Second-order bounds on the π population of C2 in acrylamide

Acrylamide, C₃H₅NO, is the planar all-trans zigzag CH₂–CH–C(O)–NH₂, numbered 1 to 4 in that order, with O5 on C3. Its chain bonds lie in the yz plane at ±30° to +y, with the even atoms towards +z, and all its angles are 120°. It has C1–C2 = 1.34, C2–C3 = 1.50, C3–N4 = 1.36, C3–O5 = 1.22, C–H = 1.09 and N–H = 1.01 Å. Ĥ is the Coulomb Hamiltonian of 6 π electrons (32 more are frozen) in 5 orbitals: π₁² π₂² π₃² of Hartree–Fock (RHF) in cc-pVDZ, and the 2 virtual π combinations closest to the STO-3G space. Its rounded integrals define a finite-basis problem, not the continuum one. Energies are in Eh, with totals counted from E(RHF) = −245.842 Eh. The Fock levels are π₁ −0.569 (37% on C3), π₂ −0.407 (61% on N4), π₃ −0.381 (41% on C2), π₄ 0.209 (40% on C1) and π₅ 0.380 (39% on C3). Percentages are uncertified weights of orbitals on atoms and, below, of vectors in excitations i → a of the RHF determinant (only the largest are listed).

ψ is the lowest of 50 ¹A′ states (in Cs), and A is the π population of C2, the number of electrons in its atomic orbital. Operators are projected on these states. Atomic orbitals are the valence STO-3G functions, projected on the active orbitals and Löwdin-orthogonalized. Enclose ⟨A⟩ in ψ with a width quadratic in the error of the trial states φ: Ritz vectors in the Hartree–Fock determinant's Krylov spaces. A sharp floor under the second level may be used. Bounds are rounded outwards. Widths are taken from the printed bounds; other table entries, intermediate steps and diagnostics use unrounded values.

As exceptions, shares of the width and ratios quoted in the text come from the printed numbers. The bound s on the sine of φ's angle to ψ is rounded up.

The one-electron matrix of A has the rounded eigenvalues 0 (×4), 1. Filling the unrounded ones from either end with 3 pairs gives A₋ = 0 ≤ A ≤ A₊ = 2. The second ¹A′ level (51% π₂ → π₄), rounded down, is β = 0.316. A verified Cholesky factorization of Ĥ − β plus a rank-one term proves that only ψ lies below it (this step needs the whole matrix, and is not timed below). Let E and a be the means in φ, r = (Ĥ − E)φ, σ = ‖r‖ and f = (A − a)φ. By Temple and Eckart, the sine of φ's angle to ψ is at most s = σ/√(σ² + (β − E)²).

For x ⊥ φ, subtracting [Ĥ, |x⟩⟨φ| − |φ⟩⟨x|] from A leaves ⟨A⟩ unchanged since ψ is an eigenstate (the hypervirial theorem). In φ, the mean becomes a′ = a − 2⟨r, x⟩ and the spread ρ = ‖f − Kx‖, where K is Ĥ − E projected off φ. Splitting ψ along and across φ then puts ⟨A⟩ between a′ ∓ 2sρ + s²(A∓ − a′ ∓ 2σ‖x‖), and solving Kx ≈ f removes the term linear in s.

Krylov 6 has E = −0.0457 and σ = 0.003763, so s = 0.003763/√(0.003763² + 0.3617²) ≈ 0.0105. It has a = 1.038840, ‖f‖ = 0.5782 and ⟨r, f⟩ = 0.000286. On f, K has mean 0.53845 and root mean square 0.54581, so the best multiple is x = (0.53845/0.54581²) f = 1.81 f, with ρ = 0.5782×√(1 − (0.53845/0.54581)²) ≈ 0.0946. With x minimizing ρ among m vectors f, Kf, …:
m | ms | ρ | ‖x‖ | a′ | 2sρ | lower | upper
0 | – | 0.578 | 0 | 1.038840 | 0.0120 | 1.026 | 1.051
1 | 0.9 | 0.0946 | 1.05 | 1.037805 | 0.00197 | 1.0357 | 1.0399
2 | 3 | 0.0331 | 1.10 | 1.037715 | 0.000689 | 1.0369 | 1.0386
4 | 5 | 0.00875 | 1.12 | 1.037608 | 0.000182 | 1.03731 | 1.03790
8 | 7 | 0.000369 | 1.12 | 1.037584 | 7.67×10⁻⁶ | 1.03746 | 1.03770
16 | 10 | 3.19×10⁻⁷ | 1.12 | 1.037583 | 6.64×10⁻⁹ | 1.03746 | 1.03769

At m = 8 the bounds are 1.037584 − 7.67×10⁻⁶ − 0.000108×(1.038 + 0.0084) and 1.037584 + 7.67×10⁻⁶ + 0.000108×(0.962 + 0.0084). The two terms in ρ are then 6.4% of the width, against 96% at m = 0. The last x is 41% π₃ → π₄, 38% π₃ → π₅ and 6.2% π₂ → π₅, and its largest contributions to a′ − a are −0.0011 (π₃ → π₄), −0.00058 (π₃ → π₅) and 0.00016 (π₁ → π₅).

Diagonalization gives 1.0375810, from which these errors are counted. Each row uses the first m within 15% of its best width, and the last column divides its width by 0.0266, the distance from RHF's 1.0642 to the uncertified true 1.0376 (A₋ or A₊ marks a bound no better than that):
φ | dimension | σ | s | error of a | of the last a′ | width at m = 0 | m used | lower | upper | relative width
RHF | 1 | 0.199 | 0.533 | 0.027 | −0.0039 | 2.0 | 4 | 0.55 | 1.50 | 36
Krylov 2 | 2 | 0.0709 | 0.195 | 0.024 | −0.0021 | 0.56 | 4 | 0.985 | 1.084 | 3.7
Krylov 4 | 4 | 0.0128 | 0.0353 | 0.0089 | 5.9×10⁻⁵ | 0.085 | 8 | 1.0362 | 1.0390 | 0.11
Krylov 6 | 6 | 0.00376 | 0.0105 | 0.0013 | 2.0×10⁻⁶ | 0.025 | 8 | 1.03746 | 1.03770 | 0.0090
Krylov 8 | 8 | 0.000676 | 0.00187 | −4.2×10⁻⁵ | −1.9×10⁻⁷ | 0.0045 | 16 | 1.0375771 | 1.0375842 | 0.00027

From Krylov 2 to Krylov 8, s falls 100-fold, the plain width 120-fold and the corrected one 14000-fold. The RHF value, 1.064219301, is first excluded by Krylov 4, and Krylov 8 proves that correlation in this space lowers ⟨A⟩ by 0.0266351 to 0.0266423. Of the uncertified shift, −0.0266, changes of occupation (chiefly π₁ −0.022, π₂ −0.022, π₃ −0.068, π₄ +0.071 and π₅ +0.041) supply −0.0061. The other −0.0205 is off-diagonal, A_pq times the density matrix, with its largest terms from π₃–π₄ (2×0.279×(−0.0516) ≈ −0.029), π₃–π₅ (2×0.341×0.0187 ≈ 0.013) and π₁–π₅ (2×0.123×(−0.0276) ≈ −0.0068).

Changing C2–C3 from 1.50 Å, with new orbitals, Krylov 8 gives:
C2–C3 | RHF | range | s | m | ρ | a′ | lower | upper
1.30 Å | 1.086 | [0, 2] | 0.0036 | 16 | 5.6×10⁻⁷ | 1.047424 | 1.047410 | 1.047437
1.70 Å | 1.047 | [0, 2] | 0.0013 | 16 | 1.1×10⁻⁷ | 1.0283629 | 1.0283611 | 1.0283645
1.80 Å | 1.04 | [0, 2] | 0.0012 | 16 | 7.8×10⁻⁸ | 1.0241432 | 1.0241418 | 1.0241445

So ⟨A⟩ falls at each step from 1.30 Å to 1.80 Å.